Testing a local energy checked on a grid for a cubic potential in five dimensions

(a) A particle in five dimensions has H = −∇² + V with V = r³ (ħ²/2m = 1). E₀ is its lowest energy with angular momentum ℓ = 1. Writing ψ = rYf(r), with Y a spherical harmonic, makes f a radial function in 7 dimensions, with ∇²f = f″ + 6f′/r and weight r⁶. Let C be the least value of Hξ/ξ at r = 1, 2 and 3, where ξ > 0 stands for f and has −ξ′/ξ = 3r/2. Prove or refute the claim E₀ ≥ C.
(b) E₀ is its lowest energy with angular momentum ℓ = 3. Writing ψ = r³Yf(r), with Y a spherical harmonic, makes f a radial function in 11 dimensions, with ∇²f = f″ + 10f′/r and weight r¹⁰. The rest is as in (a).

Bounds are rounded outwards (lower ones down, upper ones up). Gaps and percentages come from the rounded numbers as printed.

(a) The local energy is r³ + 21/2 − 9r²/4, with the values
  r = 1: 1 − 9/4 + 21/2 = 37/4
  r = 2: 8 − 9 + 21/2 = 19/2
  r = 3: 27 − 81/4 + 21/2 = 69/4
so C = 37/4 = 9.25. But at r = 3/2 it is 27/8 − 81/16 + 21/2 = 141/16, which is lower, so Barta's inequality with ξ does not give C.

The state f = e^(−a²r²/2) has ⟨rⁿ⁺²⟩/⟨rⁿ⟩ = (n + 7)/(2a²) and ⟨r⟩ = 16/(5√π·a), and kinetic energy 7a²/2. So ⟨H⟩ = 7a²/2 + 64/(5√π·a³), which has a minimum near a = 1.25, and a = 5/4 gives E₀ ≤ 175/32 + 4096/(625√π) < 9.167. That is less than C, so the claim is false.

A valid lower bound. For real W(r), integrating ‖f′ + Wf‖² by parts gives H = A†A + U, with A = d/dr + W and U = V + div W − W², where div W = W′ + 6W/r (it is enough to treat f that vanish near r = 0). As A†A ≥ 0, E₀ ≥ inf U, and a number lies under U if the difference can be written with no negative term. With W = kr + b + a/r, U = r³ − k²r² − 2bkr − 2ak − b² + 7k + (6b − 2ab)/r + (5a − a²)/r², and inf U is largest near a = 0.596, b = −1.23 and k = 2.09. For W = 41r/20 − 23/20 + 11/(20r),
  div W = 287/20 − 69/(10r) + 11/(4r²) and W² = 1681r²/400 − 943r/200 + 1431/400 − 253/(200r) + 121/(400r²)
  U = r³ − 1681r²/400 + 943r/200 + 4309/400 − 1127/(200r) + 979/(400r²)
  r²(U − 109/12) = r⁵ − 1681r⁴/400 + 943r³/200 + 2027r²/1200 − 1127r/200 + 979/400 = (r − 5/3)²[(r − 11/12)²(r + 10921/16100) + (2209/7728)(r − 1373/1410)²] + (1/16)(r − 4/3)² + 7r/4050 + 11/48600 ≥ 0
so E₀ ≥ 109/12 > 9.083.

So 9.083 ≤ E₀ ≤ 9.167, a gap of 0.92% of the height above the bottom of the well. Numerically (uncertified) E₀ ≈ 9.1490. On the same scale the lower bound misses it by 0.72%, and the upper by 0.20%. C = 9.25 lies above the numerical E₀ by 1.1% of that scale.

(b) The local energy is r³ + 33/2 − 9r²/4, with the values
  r = 1: 1 − 9/4 + 33/2 = 61/4
  r = 2: 8 − 9 + 33/2 = 31/2
  r = 3: 27 − 81/4 + 33/2 = 93/4
so C = 61/4 = 15.25. But at r = 3/2 it is 27/8 − 81/16 + 33/2 = 237/16, which is lower, so Barta's inequality with ξ does not give C.

For real W(r), integrating ‖f′ + Wf‖² by parts gives H = A†A + U, with A = d/dr + W and U = V + div W − W², where div W = W′ + 10W/r (it is enough to treat f that vanish near r = 0). With W = kr + b + a/r, U = r³ − k²r² − 2bkr − 2ak − b² + 11k + (10b − 2ab)/r + (9a − a²)/r², and inf U is largest near a = 1.11, b = −1.85 and k = 2.36. For W = 23r/10 − 17/10 + 1/r,
  div W = 253/10 − 17/r + 9/r² and W² = 529r²/100 − 391r/50 + 749/100 − 17/(5r) + 1/r²
  U = r³ − 529r²/100 + 391r/50 + 1781/100 − 68/(5r) + 8/r²
  r²(U − 619/40) = r⁵ − 529r⁴/100 + 391r³/50 + 467r²/200 − 68r/5 + 8 = (r − 2)²[r(r − 5/4)² + (121/100)(r − 6/5)² + 3r/2000 + 11/625] + (3/8)(r − 8/5)² ≥ 0
so E₀ ≥ 619/40 = 15.475. That exceeds C, so the claim is true here.

Upper bound. The mean energy of any trial state is at least E₀. The state f = e^(−a²r²/2) has ⟨rⁿ⁺²⟩/⟨rⁿ⟩ = (n + 11)/(2a²) and ⟨r⟩ = 256/(63√π·a), and kinetic energy 11a²/2. So ⟨H⟩ = 11a²/2 + 512/(21√π·a³), which has a minimum near a = 1.30, and a = 13/10 gives E₀ ≤ 1859/200 + 512000/(46137√π) < 15.557.

So 15.475 ≤ E₀ ≤ 15.557, a gap of 0.53% of the height above the bottom of the well. Numerically (uncertified) E₀ ≈ 15.5358. On the same scale the lower bound misses it by 0.39%, and the upper by 0.14%. C = 15.25 lies below the numerical E₀ by 1.8% of that scale.